Lower bounds from smaller clusters, for a negative biexciton with hole masses 3 and 1 and electron mass 10

Five point charges move in continuous three-dimensional space, with H = Σ pᵢ²/2mᵢ + Σᵢ<ⱼ qᵢqⱼ/rᵢⱼ and ħ = 1. Particles 1 to 5 have charges −1, −1, −1, +1, +1 and masses 10, 10, 10, 3, 1. E is the bottom of the spectrum, at zero total momentum. No exclusion principle is imposed, as if identical particles were bosons or all had different internal states. Labels such as 14 name groups of particles. Bound E by splitting H.

Bounds are rounded outwards (lower ones down, upper ones up). Gaps, and percentages of them, come from the printed numbers.

If H is split into pieces, E is at least the sum of their ground energies. An attraction −g/r with kinetic energy νk²/2, where the momentum k is conjugate to the separation, has the ground energy −g²/(2ν). An isolated pair has ν = 1/mᵢ + 1/mⱼ:
attracting pairs | g | ν | energy alone
14, 24, 34 | 1 | 13/30 | −15/13
15, 25, 35 | 1 | 1.1 | −5/11

Drop the repulsions (12, 13, 23, 45) and divide each particle's kinetic energy equally among its attractions. Rounded down, the pairs get ν₁₄ = ν₂₄ = ν₃₄ = 0.1611; ν₁₅ = ν₂₅ = ν₃₅ = 0.3833, so E ≥ −½[3 × 1/0.1611 + 3 × 1/0.3833] ≥ −13.2244. Better, particle 1 gives all to 14; 2 gives all to 24; 3 gives all to 34; 4 gives 1/3 to 14, 1/3 to 24 and 1/3 to 34; 5 gives 1/3 to 15, 1/3 to 25 and 1/3 to 35. Then ν₁₄ = ν₂₄ = ν₃₄ = 0.2111; ν₁₅ = ν₂₅ = ν₃₅ = 1/3, and E ≥ −½[3 × 1/0.2111 + 3 × 1/(1/3)] ≥ −11.6057.

At zero total momentum p₁ can be eliminated, and any combination Σcₙpₙ with cⱼ − cᵢ = 1 (and c₁ = 0) is conjugate to the separation of i and j. A semidefinite program picks
k₁₄ = 0.526p₂ + 0.526p₃ + p₄ + 0.383p₅, ν₁₄ = 0.289
k₁₅ = 0.206p₂ + 0.206p₃ + 0.15p₄ + p₅, ν₁₅ = 0.462
k₂₄ = −0.526p₂ + 0.474p₄ − 0.143p₅, ν₂₄ = 0.289
k₂₅ = −0.206p₂ − 0.056p₄ + 0.794p₅, ν₂₅ = 0.462
k₃₄ = −0.526p₃ + 0.474p₄ − 0.143p₅, ν₃₄ = 0.289
k₃₅ = −0.206p₃ − 0.056p₄ + 0.794p₅, ν₃₅ = 0.462
To three decimals, Σνk² is 0.199p₂² + 0.199p₃² + 0.432p₄² + 1.099p₅² + 0.199p₂·p₃ + 0.199p₂·p₄ + 0.199p₂·p₅ + 0.199p₃·p₄ + 0.199p₃·p₅ + 0.199p₄·p₅, and twice the kinetic energy is 0.2p₂² + 0.2p₃² + 0.433p₄² + 1.1p₅² + 0.2p₂·p₃ + 0.2p₂·p₄ + 0.2p₂·p₅ + 0.2p₃·p₄ + 0.2p₃·p₅ + 0.2p₄·p₅. Unrounded, the latter minus the former is positive semidefinite. So E ≥ −½[3 × 1/0.289 + 3 × 1/0.462] ≥ −8.4371.

A triple can also keep part of a repulsion. Each takes a positive part of the kinetic form, which fixes its three ν (rounded here, with their shares of the isolated values; the rest of each is spent in triples that lack that pair). Its energy is at least inf (hφ)/φ for its Hamiltonian h and any φ > 0 (Barta). Here log φ is a polynomial of 255 terms in compactified distances, and Bernstein expansions verify the infimum. With optimized shares:
145 (and likewise 245, 345): potential −0.14/r₁₄ − 0.23/r₁₅ + (1/3)/r₄₅, with ν₁₄ = 0.05568 (13%), ν₁₅ = 0.15029 (14%), ν₄₅ = 0.02301 (1.7%). Its pair 14 alone would have −0.1760, and the triple is above −0.17681.
124 (and likewise 134, 234): potential −0.43/r₁₄ − 0.43/r₂₄ + 0.53/r₁₂, with ν₁₄ = 0.1691 (39%), ν₂₄ = 0.1691 (39%), ν₁₂ < 0.0001. Its pair 14 alone would have −0.5467, and the triple is above −0.55273.
125 (and likewise 135, 235): potential −0.385/r₁₅ − 0.385/r₂₅ + 0.47/r₁₂, with ν₁₅ = 0.3085 (28%), ν₂₅ = 0.3085 (28%), ν₁₂ < 0.0001. Its pair 15 alone would have −0.2402, and the triple is above −0.24550.
So E ≥ −3 × 0.17681 − 3 × 0.55273 − 3 × 0.24550 ≥ −2.9252.

From above, 300 correlated Gaussians give E ≤ −1.7984, in ball arithmetic. Relative to that energy:
pieces | E ≥ | gap | seconds
pairs, equal shares | −13.2244 | 635% | –
pairs, tuned shares | −11.6057 | 545% | –
pairs, mixed momenta | −8.4371 | 369% | 0.03
triples | −2.9252 | 63% | 58
Thus −2.9252 ≤ E ≤ −1.7984, from the row for triples. Triples close 83% of the gap that pairs leave.

The rest is uncertified. The triples' own trial energies add up to −2.8908, so up to about 3.1% of their gap comes from bounding them, and the rest from the splitting. With the repulsions dropped, the best triples would give about −8.12. In the Gaussian state the repulsion is 1.89 (12, 13, 23) and 0.652 (45), or 38% of the pairs' gap of 6.6387. Each triple's mean in that state exceeds its bound. The last column is the loss, relative to |E|, of the best splitting without that triple and its copies.
triple | mean | excess, over all copies | loss without it
145 (×3) | −0.03774 | 0.41721 | 17%
124 (×3) | −0.43130 | 0.36429 | 136%
125 (×3) | −0.13045 | 0.34515 | 70%

The relaxations' optimal ⟨1/r⟩, beside the Gaussian state's:
pairs | coupling | pairs' optimum | triples' optimum | Gaussians
12, 13, 23 | +1 | dropped | 0.13 | 0.630
14, 24, 34 | −1 | 3.46 | 1.4 | 1.29
15, 25, 35 | −1 | 2.16 | 0.71 | 0.756
45 | +1 | dropped | under 0.006 | 0.652